Squares of differential operators for a position-dependent mass

(a) On the line, with p = −i d/dx, let H = (1/2)px²p + p² + 3x² − (1/2)x. Enclose E₀, the infimum of ⟨H⟩.
(b) As in (a), with H = (1/2)px²p + p² + 3x² − x.
(c) As in (a), with H = (1/2)px²p + p² + 3x² − 4x.

Bounds are rounded outwards (lower ones down, upper ones up). Gaps and percentages come from the rounded numbers as printed.

(a) H is real, so take ψ real. Products are reduced by parts: ∫fψψ′ = −½∫f′ψ².

The squares
  (1/2)‖xψ′‖² = ⟨(1/2)px²p⟩
  ‖ψ′ + (17/10)xψ − (3/20)ψ‖² = ⟨p² + (289/100)x² − (51/100)x − 671/400⟩
  (11/100)‖xψ + (1/22)ψ‖² = ⟨(11/100)x² + (1/100)x + 1/4400⟩
add up to ⟨H − 369/220⟩, so E₀ ≥ 369/220 > 1.67.

Mixing xψ′ into the squares does better:
  (1/2)‖xψ′ + (1/5)xψ + (1/2)ψ‖² = ⟨(1/2)px²p + (1/50)x² − (1/10)x − 1/8⟩
  ‖ψ′ + (17/10)xψ − (1/8)ψ‖² = ⟨p² + (289/100)x² − (17/40)x − 539/320⟩
  (9/100)‖xψ + (5/36)ψ‖² = ⟨(9/100)x² + (1/40)x + 1/576⟩
These add up to ⟨H − 2603/1440⟩, so E₀ ≥ 2603/1440 > 1.80.

The state e^(−5x²/6) has ⟨px²p⟩ = 3/4, ⟨p²⟩ = 5/6, ⟨x²⟩ = 3/10 and ⟨x⟩ = 0, so E₀ ≤ 3/8 + 5/6 + 9/10 = 253/120 < 2.11.

So 1.80 ≤ E₀ ≤ 2.11, a gap of 17% of the height above the least value of H's Weyl symbol (1.84). Numerically (uncertified) E₀ ≈ 2.068. On the same scale the lower bounds 1.67 and 1.80 miss it by 22% and 15%, and the upper by 2.3%.

(b) The squares
  (1/2)‖xψ′‖² = ⟨(1/2)px²p⟩
  ‖ψ′ + (17/10)xψ − (3/10)ψ‖² = ⟨p² + (289/100)x² − (51/50)x − 161/100⟩
  (11/100)‖xψ + (1/11)ψ‖² = ⟨(11/100)x² + (1/50)x + 1/1100⟩
add up to ⟨H − 177/110⟩, so E₀ ≥ 177/110 > 1.609.

Mixing xψ′ into the squares does better:
  (1/2)‖xψ′ + (1/3)xψ + (1/2)ψ‖² = ⟨(1/2)px²p + (1/18)x² − (1/6)x − 1/8⟩
  ‖ψ′ + (5/3)xψ − (1/4)ψ‖² = ⟨p² + (25/9)x² − (5/6)x − 77/48⟩
  (1/6)‖xψ‖² = ⟨(1/6)x²⟩
These add up to ⟨H − 83/48⟩, so E₀ ≥ 83/48 > 1.729.

The state e^(−9(x − 1/5)²/10) has ⟨px²p⟩ = 393/500, ⟨p²⟩ = 9/10, ⟨x²⟩ = 143/450 and ⟨x⟩ = 1/5, so E₀ ≤ 393/1000 + 9/10 + 143/150 − 1/5 = 6139/3000 < 2.047.

So 1.729 ≤ E₀ ≤ 2.047, a gap of 17% of the height above the least value of H's Weyl symbol (1.85). Numerically (uncertified) E₀ ≈ 2.0119. On the same scale the lower bounds 1.609 and 1.729 miss it by 22% and 15%, and the upper by 1.9%.

(c) The squares
  (1/2)‖xψ′‖² = ⟨(1/2)px²p⟩
  ‖ψ′ + (27/16)xψ − (9/8)ψ‖² = ⟨p² + (729/256)x² − (243/64)x − 27/64⟩
  (39/256)‖xψ − (2/3)ψ‖² = ⟨(39/256)x² − (13/64)x + 13/192⟩
add up to ⟨H − 17/48⟩, so E₀ ≥ 17/48 > 0.35.

Mixing xψ′ into the squares does better:
  (1/2)‖xψ′ + (2/3)xψ‖² = ⟨(1/2)px²p + (2/9)x² − (2/3)x⟩
  ‖ψ′ + (5/3)xψ − ψ‖² = ⟨p² + (25/9)x² − (10/3)x − 2/3⟩
These add up to ⟨H − 2/3⟩, so E₀ ≥ 2/3 > 0.66.

The state e^(−3(x − 1/2)²/4) has ⟨px²p⟩ = 15/16, ⟨p²⟩ = 3/4, ⟨x²⟩ = 7/12 and ⟨x⟩ = 1/2, so E₀ ≤ 15/32 + 3/4 + 7/4 − 2 = 31/32 < 0.97.

So 0.66 ≤ E₀ ≤ 0.97, a gap of 16% of the height above the least value of H's Weyl symbol (1.97). Numerically (uncertified) E₀ ≈ 0.889. On the same scale the lower bounds 0.35 and 0.66 miss it by 27% and 12%, and the upper by 4.1%.